Consistent marginals for the spin-½ XX chain with a field along z

Each site n ∈ ℤ has a spin Sₙ of length ½ (ħ = 1), and

H = Σₙ [SˣₙSˣₙ₊₁ + SʸₙSʸₙ₊₁ − 0.5 Sᶻₙ].

Bound the ground-state energy per site, e, by requiring a cluster's density matrix to look translation invariant.

Gaps and percentages come from the printed, rounded numbers, unless stated otherwise.

On S₁…S₄, sharing each term equally among its copies gives

K = (1/3) (Sˣ₁Sˣ₂ + Sʸ₁Sʸ₂ + Sˣ₂Sˣ₃ + Sʸ₂Sʸ₃ + Sˣ₃Sˣ₄ + Sʸ₃Sʸ₄) − (1/8) (Sᶻ₁ + Sᶻ₂ + Sᶻ₃ + Sᶻ₄),

whose translates add up to H. The lowest sectors of K begin at −0.373 for total Sᶻ = 0 (6 states), −(5 + 2√5)/24 ≈ −0.3947 for 1 (4) and −0.25 for 2 (1). So e ≥ −0.3947 (bounds are verified and rounded outwards). Averaged over translations, the true state has the same reduced density matrix (marginal) on S₁S₂S₃ and S₂S₃S₄, and minimizing ⟨K⟩ under that condition raises the bound to −0.3784. To see what matters, each row below requires one more operator to have the same mean on all its copies in the cluster. Each was picked for its gain and simplicity, from up to 13 tried at that step.

operator | copies' means in the previous optimal density matrix | e ≥ | part of the full gain so far
Sᶻₙ | 0.36, 0.14, 0.14, 0.36 | −0.3802 | 89%
SˣₙSˣₙ₊₁ + SʸₙSʸₙ₊₁ | −0.323, −0.270, −0.323 | −0.3784 | 100%

The multipliers of these conditions add terms that cancel between translates. Rounded, they give the certificate

K′ = 0.3 (Sˣ₁Sˣ₂ + Sʸ₁Sʸ₂) + 0.4 (Sˣ₂Sˣ₃ + Sʸ₂Sʸ₃) + 0.3 (Sˣ₃Sˣ₄ + Sʸ₃Sʸ₄) − 0.06 Sᶻ₁ − 0.19 Sᶻ₂ − 0.19 Sᶻ₃ − 0.06 Sᶻ₄.

On ↑↑↑↓, ↑↑↓↑, ↑↓↑↑, ↓↑↑↑ the matrix is [[−0.19, 0.15, 0, 0], [0.15, −0.06, 0.2, 0], [0, 0.2, −0.06, 0.15], [0, 0, 0.15, −0.19]]. The lowest sectors of K′ begin at −0.377 for total Sᶻ = 0, −(45 + √949)/200 ≈ −0.37903 for 1 and −0.25 for 2. So e ≥ −0.3791. The last row's −0.3784 uses the multipliers before rounding, in a separate certificate.

On S₁…S₅, equal shares give −0.3916, and equal marginals on S₁…S₄ and S₂…S₅ give −0.3740.

operator | copies' means in the previous optimal density matrix | e ≥ | part of the full gain so far | lost if only this row is dropped (from unrounded values)
SᶻₙSᶻₙ₊₁Sᶻₙ₊₂ | −0.078, 0.000, −0.078 | −0.3777 | 79% | under 0.1%
Sᶻₙ | 0.26, 0.13, 0.14, 0.13, 0.26 | −0.3746 | 97% | 12%
SˣₙSˣₙ₊₁ + SʸₙSʸₙ₊₁ | −0.316, −0.309, −0.309, −0.316 | −0.3740 | 100% | 3%

Rounded, the multipliers of these conditions give

K″ = 0.14 (Sˣ₁Sˣ₂ + Sʸ₁Sʸ₂) + 0.36 (Sˣ₂Sˣ₃ + Sʸ₂Sʸ₃) + 0.36 (Sˣ₃Sˣ₄ + Sʸ₃Sʸ₄) + 0.14 (Sˣ₄Sˣ₅ + Sʸ₄Sʸ₅) − 0.04 Sᶻ₁ − 0.12 Sᶻ₂ − 0.18 Sᶻ₃ − 0.12 Sᶻ₄ − 0.04 Sᶻ₅.

The multiplier of SᶻₙSᶻₙ₊₁Sᶻₙ₊₂ rounds to zero. The lowest sectors of K″ begin at −0.323 for total Sᶻ = −½, −0.37411 for ½ and −0.37349 for 3/2. So e ≥ −0.3742. The last row's −0.3740 uses the multipliers before rounding, in a separate certificate.

Matrix-product states of bond dimension χ give e ≤ −0.3550 (χ = 2), −0.3584 (χ = 4) and −0.3589 (χ = 8 to 32). The best product state found has −0.3125, so the correlation energy is about 0.0464. The table's three lower bounds impose no condition, equal means for the terms of H, and equal marginals. The gap from the third to −0.3589 is given relative to the correlation energy.

cluster | states | no condition | terms of H | marginals | gap | time
S₁S₂ | 4 | −0.5 | −0.5 | −0.5 | 304% | 0.4 s
S₁S₂S₃ | 8 | −0.437 | −5/12 | −5/12 | 124% | 0.04 s
S₁…S₄ | 16 | −0.3947 | −0.3784 | −0.3784 | 42% | 0.04 s
S₁…S₅ | 32 | −0.3916 | −0.3740 | −0.3740 | 33% | 0.07 s
S₁…S₆ | 64 | −0.389 | −0.373 | −0.373 | 30% | 0.08 s
S₁…S₇ | 128 | −0.379 | −0.3664 | −0.3663 | 16% | 0.2 s
S₁…S₈ | 256 | −0.3777 | −0.3650 | −0.3650 | 13% | 2 s

Hence −0.3650 ≤ e ≤ −0.3589. The lower bound comes from the marginals on S₁…S₈, by a separate certificate that is not printed. On S₁…S₈, operators outside H add nothing to the digits of −0.3650.

uncertified mean | optimum on 4 spins | on 8 | trial state
SˣₙSˣₙ₊₁ + SʸₙSʸₙ₊₁ | −0.288 | −0.290 | −0.276
Sᶻₙ | 0.182 | 0.150 | 0.167

The optimum has entropy 0.85 bits on S₁…S₄ but 1.16 on S₁S₂S₃, a drop that no translation-invariant state can have. On S₁…S₈ the drop is 0.46 bits.

With coefficient g on O = Sᶻₙ, equal marginals within S₁…S₇ and freshly optimized trial states with χ ≤ 16 give:

g | e ≥ | e ≤ | product state | gap | ⟨O⟩ at the optimum | in the trial state
−0.25 | −0.339 | −0.328 | −0.266 | 18% | 0.071 | 0.080
−0.5 | −0.3663 | −0.3589 | −0.3125 | 16% | 0.172 | 0.167
−0.75 | −0.4186 | −0.4129 | −0.3906 | 26% | 0.238 | 0.270
−1 | −0.500001 | −0.499999 | −0.500000 | too little correlation energy | 0.404 | 0.500
−1.5 | −0.750001 | −0.749999 | −0.750000 | too little correlation energy | 0.500 | 0.500